H in a slab of width 20 and in a magnetic field of 0.15, m = −1: finding a lower bound with a short, complete proof

An electron moves at distance r from a nucleus of charge 1 fixed at the origin. A magnetic field of strength 0.15 is parallel to z. In the symmetric gauge, and with spin left out, it adds 0.15²/8 times the squared distance from the axis, and 0.15/2 times the angular momentum about it. A hard wall confines it to −10 ≤ z ≤ 10. E is the lowest level with angular momentum −1 about the z axis. In atomic units
  H = −∇²/2 + V, with V = −1/r + 9(r² − z²)/3200 − 3/40.
A large variational calculation gives E ≈ −0.152527 (computed). The task is to prove a lower bound without a basis set.

The configurations are |z| ≤ r with −10 ≤ z ≤ 10. The lowest state is unique and has no nodes beyond those that its symmetry forces, so it is χ times a function of r and z that is even in z, where χ = x − iy. As ∇²χ = 0, ∇²(χf) = χΔf, where Δf = ∇²f + 2∇χ·∇f/χ. Then
  |∇r|² = 1, |∇z|² = 1, ∇r·∇z = z/r, Δr = 4/r, Δz = 0.

The local energy of φ = χ exp(−S) is
  W = Hφ/φ = V + ΔS/2 − |∇S|²/2.
For any state ψ of this form, integration by parts gives ⟨ψ|H − W|ψ⟩ = ∫|∇ψ − ψ∇φ/φ|²/2 ≥ 0, so E ≥ inf W (Barta's inequality). Here S must be finite inside the region. It may have cusps, but no kink across a surface, which would add a delta function to W. To be checked by hand, the proof must be short, so allow at most 30 terms in the numerator of W minus a constant, as one fraction in r and z. Limits are for ε → 0⁺. Proved bounds are rounded outwards.

A beam search adds simple terms to S one at a time, within that limit, with constants sized from the variational calculation. At each step it keeps up to three forms of S, judged by their gap to the computed E and the length of the numerator, and in all it tries about 60. The steps below retrace the start of the winning form, and show in hindsight that all but the last fall short of the final bound. Each new term is compared with others that are picked afterwards, from those that do clearly worse, or from the best few of those that are too long for the search.

Start with S = αr + β ln(100 − z²), for which
  W = (2α − 1)/r + 9(r² − z²)/3200 − α²/2 − 3/40 − β/(100 − z²) + 2αβz²/(r(100 − z²)) − 2(β² + β)z²/(100 − z²)².
A search over simple configurations finds a few that bound inf W from above.
  At r = 12 − ε, z = 10 − ε (at the wall, at 34° to +z), ε²W tends to C₁ = −β²/2 − β/2, which must not be negative.
  At r = ε, z = ε (at the origin, along +z), εW tends to C₂ = 2α − 1, which must not be negative.
  At r = 8, z = 8 (along +z), W is W₁ = −α²/2 + 4αβ/9 − 8β²/81 + α/4 − 41β/324 − 1/5.
So inf W ≤ W₁ + C₁/4 + C₂/6 = −α²/2 + 4αβ/9 − 145β²/648 + 7α/12 − 163β/648 − 11/30, which is concave. Whatever the coefficients, that is at most −0.196.

Some candidates for a term γf, with all the coefficients optimized (computed):
  f | terms in the numerator | best γ | inf W
  z² | 11 | −0.0092 | −0.173
  ln(10 + r + z) + ln(10 + r − z) | 35 | 1.4 | −0.180
  ln(10 + z²) | 16 | −0.20 | −0.190
  z⁴/(2 + r)² | 49 | −0.014 | −0.181
The winning form has f = z², for which Δf = 2, so that S = αr + β ln(100 − z²) + γz² and
  W = (2α − 1)/r + 9(r² − z²)/3200 − α²/2 + γ − 3/40 − β/(100 − z²) − 2βz²/(100 − z²)² − (2γz − 2βz/(100 − z²))²/2 − αz(2γz − 2βz/(100 − z²))/r.
A search over simple configurations finds a few that bound inf W from above.
  At r = 8, z = 8 (along +z), W is W₁ = −α²/2 + 4αβ/9 − 16αγ − 8β²/81 + 64βγ/9 − 128γ² + α/4 − 41β/324 + γ − 1/5.
  At r = 4, z = 2 (at 60° to +z), W is W₂ = −α²/2 + αβ/48 − 2αγ − β²/1152 + βγ/6 − 8γ² + α/2 − 13β/1152 + γ − 233/800.
  At r = 2, z = 0 (at 90° to +z), W is W₃ = −α²/2 + α − β/100 + γ − 451/800.
So inf W ≤ W₁/50 + 22W₂/25 + W₃/10 = −α²/2 + 49αβ/1800 − 52αγ/25 − 71β²/25920 + 13βγ/45 − 48γ²/5 + 109α/200 − 8723β/648000 + γ − 12667/40000, which is concave. Whatever the coefficients, that is at most −0.167.

Some candidates for a term δf, with all the coefficients optimized (computed):
  f | terms in the numerator | best δ | inf W
  r² | 14 | 0.016 | −0.1608
  r(r² − z²)/(2 + r) | 33 | 0.020 | −0.1564
  ln(10 + r + z) + ln(10 + r − z) | 36 | −2.2 | −0.1643
  z⁴ | 14 | −0.000089 | −0.1725
  ln(10 + r) | 22 | −4.2 | −0.1633
  z²/r | 21 | no gain (meaning under about 1% of what is left to gain)
The winning form has f = r², for which Δf = 10, so that S = αr + β ln(100 − z²) + γz² + δr².
The winning form has two more terms, z⁴ and ln(5 + r), which raise inf W to about −0.1549 (computed). But no short proof is found beyond this step, so stop here.
This step's optimum has α ≈ 0.500, β ≈ −0.0166, γ ≈ −0.0133 and δ ≈ 0.0163. To leave room to round the coefficients, aim for E ≥ −0.162. No short proof of that is found, nor of E ≥ −0.164, so settle for E ≥ −0.166.

Round the coefficients to fractions one at a time, optimizing the rest again. Repeat with larger denominators, and keep the shortest proof found. With S = r/2 − z²/80 + 3r²/200,
  ∂S/∂r = 1/2 + 3r/100
  ∂S/∂z = −z/40
  ΔS = 2/r + 1/8
Multiply W + 0.166 by D = 80000r, which is positive, one part at a time:
  D(V + 0.166) = −80000 + 7280r + 225r³ − 225rz²
  DΔS/2 = 80000 + 5000r
  D|∇S|²/2 = 4r(50 + 3r)² − 20z²(50 + 3r) + 25rz²
    = 10000r + 1200r² − 1000z² + 36r³ − 35rz²
  N = D(W + 0.166) = 2280r − 1200r² + 1000z² + 189r³ − 190rz²
Using the symmetry, put r = 10 − 10v + w and z = 10 − 10v, with 0 ≤ v ≤ 1 and w ≥ 0. Then
  N = 1800 + 20200v + 15980w − 23000v² − 51400vw + 4470w² + 1000v³ + 37700v²w − 5670vw² + 189w³
Rounding each coefficient down gives N ≥ Q, where
  Q = 1800 + 20200v + 15900w − 23000v² − 51400vw + 4470w² + 1000v³ + 37700v²w − 5670vw² + 189w³
    = 400(1 + 18v)(1 − v)(3 − w)²/3 + 15w(5w − 16v²)²/2 + 2210w²(1 − v)/3 + 100(1 − v)²(16v + 101w + 36w²) + 200(1 − v)³(3 + 22w) + 2200w(1 − v)²(1 − v²) + 3w³/2 + 280v⁴w
In the final forms, every term is a product of squares and of factors that are nonnegative in the allowed ranges, so W ≥ −0.166 everywhere, and E ≥ −0.166.